A moment bootstrap for the Kondo–Heisenberg model on the anisotropic triangular lattice at n = 1

Spin-½ electrons move on an infinite two-dimensional lattice. Each site i also has a localized spin ½, labelled i′. The bond vectors, in the lattice basis, are of two types:
  α (sides): (1,0), (0,1), with t = 1, J′ = 0.5
  β (one diagonal): (1,1), with t = 0.7, J′ = 0.24
Each site has six bonds.

  H = Σ_bonds [−t T_ij + J′ S_i′·S_j′] + Σ_sites J_K S_i·S_i′,

with T_ij = Σ_σ (c†_iσ c_jσ + h.c.), n_i = n_i↑ + n_i↓ and S_i the spin at i. Here J_K = 1. There is n = 1 electron per site, and e is the ground-state energy per site. Which families of operators raise the lower bound on e most?

Bounds on e are rounded outwards (lower ones down, upper ones up). Gaps and percentages come from the rounded bounds.

For any operators O_a, the matrix ⟨O_a† O_b⟩ is positive semidefinite. The expectation values (moments) of a ground state averaged over the symmetries of H obey this. So the least energy of all symmetric moments that do, and that have the given density, is a lower bound, which a sum of squares certifies. Sites are named by position, so 10 is the site at (1,0). The equation of motion
  [c↑(11), H] = −0.7 [c↑(00) + c↑(22)] − [c↑(01) + c↑(10) + c↑(12) + c↑(21)] + 0.5(S(11′)·σ c(11))↑
suggests which O to try, with σ the Pauli matrices.

Positive density matrices on single bonds, kept throughout, give e ≥ −6.3453. At that optimum the amplitudes g = ⟨c†_i↑ c_j↑⟩ around the unprimed orbital of a site have Σg² = 6 × 0.4988² ≈ 1.493, above Pauli's limit ⟨n↑⟩(1 − ⟨n↑⟩) = 0.500 × 0.500 ≈ 0.250. Operators are taken from windows: those of radius 0 and 1, counted in bonds, around the sites 00 01 11 hold 3 and 12 sites. Taking as O every c_i and c†_i in the largest window gives −3.1207. That optimum has Σg² = 4 × 0.208² + 2 × 0.121² ≈ 0.202. The orbital is empty, spin up, spin down or doubly occupied with probabilities 0.0277, 0.4723, 0.4723 and 0.0277, for which Cauchy–Schwarz allows 0.4723(√0.0277 + √0.0277)² ≈ 0.052, so no state has these moments. Adding b_iσ = (2n_i,−σ − 1)c_iσ and S_i′ c_i gives −2.9677.

Upper bounds come from trial states. Uncorrelated sites, filled at random so as to minimize just the on-site terms, have energy −0.75. A Fermi sea among frozen local spins (hardly any net spin) gives e ≤ −2.0086. Separate strips holding 11/15 of the bonds, in matrix-product states of bond dimension 50, give e ≤ −1.7304. A gap is the distance from a lower bound to −2.0086, relative to the energy −0.75 + 2.0086 = 1.2586 gained over the uncorrelated sites.

Each round now tries every remaining family and keeps the best. One-site operators fill the window of radius 1, and the others that of radius 0, which has 3 bonds. Here a pair i, j is a bond; a triple i, j, k is any three connected sites; ñ_i = n_i − 1. Adjoints and all spin components are included, and an index may be primed. A ground state also has ⟨[H, O]⟩ = 0, which is tried for number-conserving O of low degree whose equation needs no new moments. Each entry is the rise of the rounded lower bound, in percent of the distance 0.9591 from −2.9677 to the upper bound, and 0 stands for anything under 0.05.
family | new moments at first | round 1 | round 2
{n_i, n_i², S_i S_i′, S_i, c†_i c_j} | 160 | 39.0 | 0
{c_i c_i, c_i c_j} | 23 | 0 | 0
ñ_i c_j | 58 | 0 | 0
S_i c_j | 160 | 39.4 | kept
c†_i c_j c_j | 61 | 0 | 0
{c†_i b_j, b†_i b_j} | 26 | 0.1 | 0
S_i b_j | 172 | 3.1 | 0.1
c†_i c_j c_k | 115 | 0 | 0
ñ_i ñ_j c_k | 67 | 0 | 0
⟨[H, O]⟩ = 0 | 0 | no equations | no equations
Most of what {n_i, n_i², S_i S_i′, S_i, c†_i c_j} offered in round 1 is also supplied by S_i c_j. Most of what S_i b_j offered in round 1 is also supplied by S_i c_j.

In the ladder each row adds to those above it. The last columns are some uncertified means at one optimum. Sums and limits use their unrounded values.
added | moments | largest matrix | seconds for this solve alone | lower bound | gap | S_i·S_i′ | T_ij on α | S_i′·S_j′ on α | T_ij on β | S_i′·S_j′ on β | Σg² | its Cauchy–Schwarz limit
bonds only | 69 | 10 | <0.1 | −6.3453 | 345% | −0.032 | 1.995 | −0.748 | 1.995 | −0.748 | 1.493 | 0.250
c_i | 78 | 12 | <0.1 | −3.1207 | 88% | −0.390 | 0.832 | −0.588 | 0.482 | −0.588 | 0.202 | 0.052
{b_i, S_i′ c_i} | 132 | 36 | 0.1 | −2.9677 | 76% | −0.078 | 0.824 | −0.737 | 0.470 | −0.737 | 0.197 | 0.250
S_i c_j | 292 | 48 | 0.2 | −2.5895 | 46% | −0.098 | 0.818 | −0.581 | 0.469 | 0.225 | 0.195 | 0.250
S_i b_j | 469 | 60 | 0.4 | −2.5881 | 46% | −0.093 | 0.819 | −0.581 | 0.470 | 0.225 | 0.195 | 0.250
all the others at once | 1005 | 81 | 2 | −2.5872 | 46% | −0.090 | 0.818 | −0.584 | 0.475 | 0.230 | 0.196 | 0.250
A spin with six neighbours has Σ_j S_i·S_j ≥ −2. In the row '{b_i, S_i′ c_i}', the unprimed orbital of a site holds a spin with probability 0.516, which allows −1.032, yet the sum is −2.245. The later rows respect this to 0.01 on that orbital.

From the bound −2.5881 after round 2, leaving out c_i costs 0.6426; S_i c_j costs 0.3494; {b_i, S_i′ c_i} costs 0.3038; S_i b_j costs 0.0014.

The gap 0.5786 of the best bound splits among the terms of H by the difference of their uncertified means:
term | coefficient per site | mean in the bound | in the best trial state | part of the gap
S_i·S_i′ | 1 | −0.090 | −0.031 | 0.059
T_ij on α bonds | −2 | 0.818 | 0.728 | 0.180
S_i′·S_j′ on α bonds | 1 | −0.584 | −0.250 | 0.334
T_ij on β bonds | −0.7 | 0.475 | 0.474 | 0.001
S_i′·S_j′ on β bonds | 0.24 | 0.230 | 0.250 | 0.005

Result: −2.5872 ≤ e ≤ −2.0086, a gap of 46%.